Glauber dynamics of the Ising model with mixed couplings on the sawtooth chain

Every site of the sawtooth chain (each base site has 2 base bonds and 2 slanted bonds; each tip site has 2 slanted bonds) has a spin + or −. A configuration's weight has a factor 2/5 per base bond with equal spins and 3 per slanted bond with equal spins. At rate 1 each site is redrawn given the rest. Bound the generator's least nonzero decay rate Δ, for all large periodic systems whose length is a multiple of 6 cells.

All bounds and ranges are rounded outwards (lower limits down, upper ones up). The percentage width comes from the printed bounds.

Dobrushin's bound. A one-site difference between two coupled copies heals at rate 1. It spreads to a neighbour no faster than its influence, the total variation by which it changes that neighbour's law. So Δ ≥ 1 − Σ influence. Throughout, outside neighbours are treated as independent, even if shared or adjacent, which only adds cases. A site's law, as one neighbour (the partner) changes, with one row for each value of its odds:
other neighbours | odds +:− without the partner | P(+) if the partner is +, − | influence
base site, base bond (largest only):
base +, slanted ++ | 18:5 | 36/61, 9/10 | 189/610
base +, slanted +− | 2:5 | 4/29, 1/2 | 21/58
base +, slanted −− | 2:45 | 4/229, 1/10 | 189/2290
base −, slanted +− | 5:2 | 1/2, 25/29 | 21/58
base −, slanted −− | 5:18 | 1/10, 25/61 | 189/610
base site, slanted bond (largest only):
base ++, slanted + | 12:25 | 36/61, 4/29 | 800/1769
base ++, slanted − | 4:75 | 4/29, 4/229 | 800/6641
base +−, slanted + | 3:1 | 9/10, 1/2 | 2/5
base +−, slanted − | 1:3 | 1/2, 1/10 | 2/5
base −−, slanted − | 25:12 | 25/29, 25/61 | 800/1769
tip site, slanted bond:
slanted + | 3:1 | 9/10, 1/2 | 2/5
slanted − | 1:3 | 1/2, 1/10 | 2/5
With the largest influences rounded up, weighting base and tip sites 7:5 multiplies each term by the neighbour's weight over the site's, and 1 − max(2·21/58 + (10/7)·2/5, (14/5)·0.4523) is about −0.30, so it fails.

Pairs. Minus the generator is a sum H of projectors hₓ = 1 − (conditional average over site x), which commute unless adjacent, so H² ≥ H + Σ{h,h′} over bonds. Also {h,h′} ≥ −c(th + h′/t) for any t > 0, with c the two sites' maximal correlation given the rest. The largest distinct values:
bond | their odds without each other | joint weights | c²
base | 18:5, 18:5 | [[324,225], [225,25]] | 42525²/(549·250·549·250) = 35721/372100
base | 18:5, 2:5 | [[36,225], [25,25]] | 4725²/(261·50·61·250) = 3969/35380
base | 2:5, 2:5 | [[4,25], [25,25]] | 525²/(29·50·29·50) = 441/3364
base | 2:5, 2:45 | [[4,225], [25,225]] | 4725²/(229·250·29·450) = 3969/132820
slanted | 12:25, 3:1 | [[36,4], [25,25]] | 800²/(40·50·61·29) = 0.1809
slanted | 4:75, 3:1 | [[36,4], [225,225]] | 7200²/(40·450·261·229) = 0.04819
slanted | 3:1, 3:1 | [[9,1], [1,1]] | 8²/(10·2·10·2) = 4/25
So c ≤ 21/58 on base bonds and 0.4254 on slanted bonds. Then weighting base and tip sites 3:2 multiplies each term by the neighbour's weight over the site's, and 1 − max(2·21/58 + (4/3)·0.4254, 3·0.4254) is about −0.29, so it fails.

Clusters. A semidefinite program shares the products in H² among the bonds and the connected sets of k sites, so that each set's Σb{h,h′} + Σah is ≥ 0 for every boundary. Then Δ ≥ 1 − Σa, summed over the sets that contain a site.
k | shapes | boundary cases | Δ ≥ (each a constant) | Δ ≥ (each a depends on the neighbours) | unknowns in the latter | seconds
2 | 2 | 33 | fails (≈ −0.29) | fails (≈ −0.19) | 28 | 0.05
3 | 4 | 163 | 0.327 | 0.379 | 122 | 0.6
4 | 5 | 448 | 0.377 | 0.405 | 230 | 8
Without the positive products of non-neighbours, k = 4 gives 0.383.

Upper bound. Δ ≤ ⟨H²⟩/⟨H⟩ for any test function. Take Σεₓuₓ, with u = 1, −1 on +, − and ε having phases in multiples of π/3 whose differences have mean cosine −1/2 on base bonds and 1/2 on slanted bonds (averaging over the pattern's symmetric images gives every such bond that mean), of size 3:2 on base and tip sites. With dₓ = hₓuₓ, the ratio is 1 + 2Σ_bonds Re(ε*ε′)⟨dd′⟩/Σ_sites |ε|²⟨d²⟩. Each average lies between its extremes over all boundary conditions of a surrounding patch:
patch | ⟨d²⟩ base | ⟨d²⟩ tip | ⟨dd′⟩ base | ⟨dd′⟩ slanted | Δ ≤
7 sites (0.04 s) | 0.64 to 0.649 | 0.736 to 0.752 | 0.175 to 0.178 | −0.26 to −0.256 | 0.475
10 sites (0.05 s) | 0.643 to 0.646 | 0.742 to 0.746 | 0.1762 to 0.1768 | −0.2581 to −0.2574 | 0.469
14 sites (0.1 s) | 0.64442 to 0.64449 | 0.7439 to 0.7441 | 0.1765 to 0.17653 | −0.2578 to −0.25777 | 0.467
20 sites (2 s) | 0.644457 to 0.644458 | 0.743999 to 0.744001 | 0.17651 to 0.176512 | −0.257784 to −0.257782 | 0.467
Per cell, the last is 1 + (−9·0.17651 − 12·0.257782)/(9·0.644458 + 4·0.744001). So 0.405 ≤ Δ ≤ 0.467, a width of 13% of the upper bound.